The ground-state spin of Mn₈ as a butterfly with four outer sites

Site 1 is Mn²⁺ (s = 5/2); sites 2…8 are Mn³⁺ (s = 2). H = Σ J Sᵢ·Sⱼ over 13 bonds (model values, cm⁻¹):
J = 10 on 1–2, 3–5, 3–7, 4–6, 4–8
J = 4 on 2–7, 2–8
J = −4 on 1–3, 1–4, 1–5, 1–6, 2–3, 2–4
Without diagonalizing, which total spin from 1/2 to 33/2 has the least energy E(S)? M is the total Sᶻ.

Bounds are rounded outwards (lower ones down, upper ones up). Differences and the percentage come from the printed bounds.

Lieb–Mattis fails on the loop 1–2–3–1, with its 1 antiferromagnetic bond. A best collinear state turns 2, 3, 4 down and frustrates 1–3, 1–4, for an energy −354 + 2×40 = −274 and |M| = 9/2.

S(A) sums the spins on the sites A, and a ⊗ b → c gives the sizes of two spins and of their sum. In a coupled state Sᵢ acts as gᵢS(A) (projection theorem), with g = 1 at first. Joining A to B adds the energy K times the product S(A)·S(B), where K = Σ J gᵢgⱼ over the bonds between them:
  Align S(5,7) to 4: g = 1/2.
  Align S(6,8) to 4: g = 1/2.
  S₃ with S(5,7), 2 ⊗ 4 → 2: product (6 − 6 − 20)/2 = −10, K = 2×10×(1/2) = 10, energy −100; g scales by (6 − 10)/6 = −2/3 and 5/3.
  S₄ with S(6,8), 2 ⊗ 4 → 2: product (6 − 6 − 20)/2 = −10, K = 2×10×(1/2) = 10, energy −100; g scales by (6 − 10)/6 = −2/3 and 5/3.
  S₁ with S(3,5,7), 5/2 ⊗ 2 → 9/2: product (24.75 − 8.75 − 6)/2 = 5, K = −4×(−2/3) − 4×(5/6) = −2/3, energy −10/3; g scales by (8.75 + 5)/24.75 = 5/9 and 4/9.
  S(1,3,5,7) with S(4,6,8), 9/2 ⊗ 2 → 13/2: product (48.75 − 24.75 − 6)/2 = 9, K = −4×(−2/3)×(5/9) − 4×(5/9)×(5/6) = −10/27, energy −10/3; g scales by (24.75 + 9)/48.75 = 9/13 and 4/13.
  S(1,3…8) with S₂, 13/2 ⊗ 2 → 9/2: product (24.75 − 48.75 − 6)/2 = −15, K = 10×(5/13) − 2×4×(−8/39) + 2×4×(10/39) = 98/13, energy −1470/13.
So min E ≤ −2×100 − 2×10/3 − 1470/13 = −12470/39, with S = 9/2. A matrix-product state certifies E(9/2) ≤ −322.14. Any sector with a lower bound above that is out.

Split H − 30M into solvable pieces, whose minima add up to a lower bound. M′ is a piece's own M:
  10 S₁·S₂ − 30M′ is least at 5/2 ⊗ 2 → 5/2: 10×(−3) − 30×(5/2) = −105
  −4 S₁·S₃ is least at 5/2 ⊗ 2 → 9/2: 4×(−5) = −20; likewise S₁·S₄
  −4 S₁·S₅ is least at 5/2 ⊗ 2 → 9/2: 4×(−5) = −20; likewise S₁·S₆
  −4 S₂·S₃ is least at 2 ⊗ 2 → 4: 4×(−4) = −16; likewise S₂·S₄
  4 S₂·S(7,8) is least at 2 ⊗ 4 → 2: 4×(−10) = −40
  10 S₃·S(5,7) − 30M′ is least at 2 ⊗ 4 → 2: 10×(−10) − 30×2 = −160; likewise S₄·S(6,8)
The pieces' fields total 30 on every site. The sum is −105 − 2×20 − 2×20 − 2×16 − 40 − 2×160 = −577, so at M = S, E(S) ≥ −577 + 30S. That reaches −322.14 at S ≈ 8.495, and excludes S ≥ 17/2.

A moment bound minimizes ⟨H⟩ requiring only ⟨O†O⟩ ≥ 0 for spin polynomials O of a given degree (at degree 3, scalars and vectors on connected sites), and that S² acts as S(S+1) in the moments used. Optimality adds two facts about a sector's lowest state: ⟨[H, Sᵢ·Sⱼ×Sₖ]⟩ = 0, and ⟨[O, [H, O]]⟩ ≥ 0 for O = Σ c Sᵢ·Sⱼ. Certified bounds on E(S) (costs are for S = 9/2), with a dash where one wasn't run:
S | multiplets | degree 1 (16 moments, <0.1 s) ≥ | degree 2 (230, <0.1 s) ≥ | + optimality (230, 0.1 s) ≥ | + degree 3 (1220, 1 s) ≥ | trial ≤
1/2 | 2345 | −332.44 | −275.59 | – | – | –
3/2 | 4340 | −350.62 | −287.38 | – | – | –
5/2 | 5720 | −367.88 | −299.12 | – | – | –
7/2 | 6355 | −384.80 | −310.89 | −310.78 | −310.01 | −309.92
9/2 | 6265 | −401.40 | −322.56 | −322.46 | −322.16 | −322.14
11/2 | 5600 | −400.42 | −306.81 | −306.33 | −304.17 | −303.81
13/2 | 4585 | −383.28 | −286.31 | – | – | –
15/2 | 3451 | −362.32 | −261.99 | – | – | –
17/2 | 2387 | −337.58 | −233.93 | – | – | –
The spins not listed are already excluded.

Degree 1 removes none; degree 2 removes S = 1/2 to 7/2, 11/2, 13/2 and 15/2. E(9/2) is enclosed to 0.02 cm⁻¹ (0.0062% of 322.14). So the ground state has S = 9/2, as the collinear state suggests. The lowest level of another spin lies between −310.01 + 322.14 = 12.13 and −309.92 + 322.16 = 12.24 cm⁻¹ higher.

Uncertified mean ⟨Sᶻᵢ⟩ at M = S = 9/2 in the last relaxation (trial state in brackets): 2.30 (2.30) on {1}, −1.61 (−1.61) on {2}, −1.38 (−1.38) on {3,4}, 1.69 (1.69) on {5,6}, 1.60 (1.60) on {7,8}. Over all sites they add up to M, apart from rounding.